Lower bounds from smaller clusters, for α α π⁻ π⁻ μ⁻

Five point charges move in continuous three-dimensional space, with H = Σ pᵢ²/2mᵢ + Σᵢ<ⱼ qᵢqⱼ/rᵢⱼ and ħ = 1. Particles 1 to 5 are α, α, π⁻, π⁻, μ⁻, with charges +2, +2, −1, −1, −1 and masses 35.28, 35.28, 1.321, 1.321, 1 in muon masses, so that energies are in muonic hartree. Only Coulomb forces act, and nothing decays. E is the bottom of the spectrum, at zero total momentum, with identical particles symmetric in space. Labels such as 13 name groups of particles. Bound E by splitting H.

Bounds are rounded outwards (lower ones down, upper ones up), with each ν in the sums over pairs rounded down. Gaps, and percentages of them, come from the printed numbers.

If H is split into pieces, E is at least the sum of their ground energies. An attraction −g/r with kinetic energy νk²/2, where the momentum k is conjugate to the separation, has the ground energy −g²/(2ν). An isolated pair has ν = 1/mᵢ + 1/mⱼ:
attracting pairs | g | ν | energy alone
13, 14, 23, 24 | 2 | 1/35.28 + 1/1.321 | −2.547
15, 25 | 2 | 1/35.28 + 1 | −1.945

Drop the repulsions (12, 34, 35, 45) and divide each particle's kinetic energy equally among its attractions. Rounded down, the pairs get ν₁₃ = ν₁₄ = ν₂₃ = ν₂₄ = 0.3879; ν₁₅ = ν₂₅ = 0.5094, so E ≥ −½[4 × 4/0.3879 + 2 × 4/0.5094] ≥ −28.477. Better, particle 1 gives 0.5 to 13 and 0.5 to 14; 2 gives 0.5 to 23 and 0.5 to 24; 3 gives 0.5 to 13 and 0.5 to 23; 4 gives 0.5 to 14 and 0.5 to 24; 5 gives 0.5 to 15 and 0.5 to 25. Then ν₁₃ = ν₁₄ = ν₂₃ = ν₂₄ = 0.3926; ν₁₅ = ν₂₅ = 0.5, and E ≥ −½[4 × 4/0.3926 + 2 × 4/0.5] ≥ −28.377.

At zero total momentum p₁ can be eliminated, and any combination Σcₙpₙ with cⱼ − cᵢ = 1 (and c₁ = 0) is conjugate to the separation of i and j. A semidefinite program picks
k₁₃ = 0.157p₂ + p₃ + 0.087p₄ + 0.088p₅, ν₁₃ = 0.453
k₁₄ = 0.157p₂ + 0.087p₃ + p₄ + 0.088p₅, ν₁₄ = 0.453
k₁₅ = 0.102p₂ + 0.057p₃ + 0.057p₄ + p₅, ν₁₅ = 0.562
k₂₃ = −0.157p₂ + 0.843p₃ − 0.07p₄ − 0.069p₅, ν₂₃ = 0.453
k₂₄ = −0.157p₂ − 0.07p₃ + 0.843p₄ − 0.069p₅, ν₂₄ = 0.453
k₂₅ = −0.102p₂ − 0.045p₃ − 0.045p₄ + 0.898p₅, ν₂₅ = 0.562
To three decimals, Σνk² is 0.056p₂² + 0.784p₃² + 0.784p₄² + 1.027p₅² + 0.056p₂·p₃ + 0.056p₂·p₄ + 0.056p₂·p₅ + 0.057p₃·p₄ + 0.057p₃·p₅ + 0.057p₄·p₅, and twice the kinetic energy is 0.057p₂² + 0.785p₃² + 0.785p₄² + 1.028p₅² + 0.057p₂·p₃ + 0.057p₂·p₄ + 0.057p₂·p₅ + 0.057p₃·p₄ + 0.057p₃·p₅ + 0.057p₄·p₅. Unrounded, the latter minus the former is positive semidefinite. So E ≥ −½[4 × 4/0.453 + 2 × 4/0.562] ≥ −24.778.

A triple can also keep part of a repulsion. Each takes a positive part of the kinetic form, which fixes its three ν (rounded here, with their shares of the isolated values; the rest of each is spent in triples that lack that pair). Its energy is at least inf (hφ)/φ for its Hamiltonian h and any φ > 0 (Barta). Here log φ is a polynomial of 255 terms in compactified distances, and Bernstein expansions verify the infimum. With optimized shares:
134 (and likewise 234): potential −0.44/r₁₃ − 0.44/r₁₄ + 0.5/r₃₄, with ν₁₃ = 0.1187 (15%), ν₁₄ = 0.1187 (15%), ν₃₄ = 0.0340 (2.2%). Its pair 13 alone would have −0.8155, and the triple is above −0.8207.
135 (and likewise 145, 235, 245): potential −0.4/r₁₃ − 0.49/r₁₅ + 0.5/r₃₅, with ν₁₃ = 0.1084 (14%), ν₁₅ = 0.1627 (16%), ν₃₅ = 0.0805 (4.6%). Its pair 13 alone would have −0.7380, and the triple is above −0.7474.
123 (and likewise 124): potential −1.16/r₁₃ − 1.16/r₂₃ + 1.4/r₁₂, with ν₁₃ = 0.4266 (54%), ν₂₃ = 0.4266 (54%), ν₁₂ < 0.0001. Its pair 13 alone would have −1.577, and the triple is above −1.6160.
125: potential −1.02/r₁₅ − 1.02/r₂₅ + 1.2/r₁₂, with ν₁₅ = 0.4756 (46%), ν₂₅ = 0.4756 (46%), ν₁₂ < 0.0001. Its pair 15 alone would have −1.094, and the triple is above −1.1470.
So E ≥ −2 × 0.8207 − 4 × 0.7474 − 2 × 1.6160 − 1.1470 ≥ −9.010.

From above, 300 correlated Gaussians give E ≤ −6.430, in ball arithmetic. Relative to that energy:
pieces | E ≥ | gap | seconds
pairs, equal shares | −28.477 | 343% | –
pairs, tuned shares | −28.377 | 341% | –
pairs, mixed momenta | −24.778 | 285% | 0.04
triples | −9.010 | 40% | 130
Thus −9.010 ≤ E ≤ −6.430, from the row for triples. Triples close 86% of the gap that pairs leave.

The rest is uncertified. The triples' own trial energies add up to −8.905, so up to about 4.1% of their gap comes from bounding them, and the rest from the splitting. With the repulsions dropped, the best triples would give about −23.7. In the Gaussian state the repulsion is 4.40 (12), 1.23 (34) and 2.26 (35, 45), or 43% of the pairs' gap of 18.348. Each triple's mean in that state exceeds its bound. The last column is the loss, relative to |E|, of the best splitting without that triple and its copies.
triple | mean | excess, over all copies | loss without it
134 (×2) | −0.4479 | 0.7456 | 6.4%
135 (×4) | −0.4051 | 1.3692 | 16%
123 (×2) | −1.4820 | 0.2680 | 103%
125 | −0.9503 | 0.1967 | 22%

The relaxations' optimal ⟨1/r⟩, beside the Gaussian state's:
pairs | coupling | pairs' optimum | triples' optimum | Gaussians
12 | +4 | dropped | 0.83 | 1.10
13, 14, 23, 24 | −2 | 4.42 | 1.9 | 1.83
15, 25 | −2 | 3.56 | 1.6 | 1.52
34 | +1 | dropped | 0.045 | 1.23
35, 45 | +1 | dropped | 0.12 | 1.13